Quantum bond vibrations in a C₁₆H₁₂ skeleton with one four-membered ring and two six-membered rings

In a Su–Schrieffer–Heeger model without Coulomb terms, 16 π electrons in all, each of spin ½, move on 16 carbon atoms, bonded along 1–2–3–4–5–6–7–8–9–10–11–12–7, 3–16–15–6, 5–8, 9–13–14. The one-electron matrix h has −t on each of the 18 bonds, and each t is the coordinate of its own untruncated oscillator, with the potential (t − 1)²/κ and the quantum ω. In units of an unstrained bond's hopping, κ = 1 and ω = 0.05. Enclose the ground energy E, counted from the free oscillators' zero-point energy.

Bounds are rounded outwards (lower ones down, upper ones up), and both terms of a bond's energy are rounded so as to lower it. The tables' gaps come from the printed numbers.

At t = 1, det(x + h) = x¹⁶ − 18x¹⁴ + 125x¹² − 435x¹⁰ + 821x⁸ − 846x⁶ + 453x⁴ − 111x² + 9. The occupied Hückel levels are −2.573, −2.009, −1.660, −1.394, −1.146, −0.881, −0.634, −0.392, which give −21.378. A Lewis structure that doubles 1–2, 3–16, 4–5, 6–15, 7–12, 8–9, 10–11, 13–14, at t = 2, gives E ≤ −8·3 = −24.

At any geometry the electrons' energy is at least −tr|X|, with X = h − μ, and tr|X| ≤ tr(A + XA⁻¹X)/2 for every matrix A > 0. That is quadratic in the t's, so H lies above a set of softened harmonic oscillators. For μ = 0 and a diagonal A, each atom adds −A/2. A bond gains −ct², with c the mean of 1/A on its two atoms, and its ground energy is −c/(1 − κc) + (ω/2)(√(1 − κc) − 1).
A = 2.5, as in McClelland's bound, gives E ≥ −16·1.25 − 18(0.6667 + 0.0057) = −32.1032. Better, take A = 1.9 on the two atoms with one bond, 2.4 on the eight atoms with two bonds and 2.8 on the six atoms with three bonds:
two bonds of type 1–2: c = 215/456, 1 − κc = 241/456, energy −0.8922 − 0.0069
three bonds of type 2–2: c = 5/12, 1 − κc = 7/12, energy −0.7143 − 0.006
eight bonds of type 2–3: c = 65/168, 1 − κc = 103/168, energy −0.6311 − 0.0055
five bonds of type 3–3: c = 5/14, 1 − κc = 9/14, energy −0.5556 − 0.005
So E ≥ −(2·1.9 + 8·2.4 + 6·2.8)/2 − 2·0.8991 − 3·0.7203 − 8·0.6366 − 5·0.5606 = −31.7549.

From above, relaxing the bonds to t = 1 + κp, with p the bond order, moves the levels to −3.92, −3.24, −2.57, −2.30, −1.90, −1.62, −1.24, −0.92, at an elastic cost of 7.064. From the unrounded levels, that determinant gives E ≤ −28.346, and mixing in states with one phonon and one electron–hole pair gives E ≤ −28.380 (20 ms). The unrounded levels' HOMO–LUMO gap goes from 0.783 to 1.847. The tables give upper minus lower bound relative to the upper bound's gain over Hückel, here 7.002. The choice A = |X|, with μ at the Fermi level, makes the inequality exact at one geometry. At the relaxed one its diagonal is 1.84, 2.26, 2.45, 2.14, 2.36, 2.32, 2.36, 2.29, 2.45, 2.15, 2.21, 2.16, 2.26, 1.84, 2.20, 2.13. The first two rows are worked above, and each later bound is a separate certificate with a full matrix A.
A | E ≥ | gap
a number | −32.1032 | 53%
by number of bonds | −31.7549 | 48%
|X| with every t ≈ 1.59 | no bound: the oscillators are unstable | undefined
|X| at the relaxed geometry | −28.498 | 1.7%
optimized (6 ms) | −28.497 | 1.7%

At the relaxed geometry the comparison potential touches the true one and is convex, so for classical nuclei that geometry is the global minimum (to 10⁻⁶ in energy). The optimized A leaves frequencies of 0.48 to 0.81 times ω. Against the determinant it loses 0.151, 0.54% of that in the potential's minimum and 99.46% in zero-point energy, while the phonon admixture gains 0.034. Uncertified:
bonds | Hückel p | relaxed t | mean t in the lower bound
1–2 | 0.90 | 1.95 | 1.94
2–3, 9–13 | 0.42 | 1.32 | 1.32
3–4 | 0.56 | 1.58 | 1.58
3–16 | 0.63 | 1.67 | 1.66
4–5 | 0.69 | 1.71 | 1.71
5–6 | 0.55 | 1.57 | 1.56
5–8 | 0.28 | 1.21 | 1.21
6–7 | 0.27 | 1.20 | 1.21
6–15 | 0.67 | 1.70 | 1.69
7–8, 9–10 | 0.56 | 1.58 | 1.57
7–12 | 0.68 | 1.70 | 1.70
8–9 | 0.62 | 1.67 | 1.66
10–11 | 0.70 | 1.72 | 1.71
11–12 | 0.61 | 1.60 | 1.60
13–14 | 0.91 | 1.95 | 1.94
15–16 | 0.64 | 1.62 | 1.62

one change | range of relaxed t | E ≥, relaxed A | E ≥, optimized A | E ≤ | gap
ω = 0.03 | as above | −28.437 | −28.437 | −28.367 | 1.0%
ω = 0.3 | as above | −29.253 | −29.225 | −28.533 | 9.7%
ω = 0.5 | as above | −29.857 | −29.784 | −28.636 | 16%
ω = 1 | as above | −31.367 | −31.103 | −28.847 | 30%
κ = 0.1 | 1.03 to 1.09 | −22.086 | −22.086 | −22.069 | 2.5%
κ = 0.2 | 1.05 to 1.18 | −22.795 | −22.795 | −22.763 | 2.3%
κ = 0.3 | 1.07 to 1.28 | −23.505 | −23.504 | −23.459 | 2.2%
κ = 1.2 | 1.23 to 2.14 | −29.933 | −29.932 | −29.800 | 1.6%
κ = 1.5 | 1.27 to 2.44 | −32.092 | −32.091 | −31.937 | 1.5%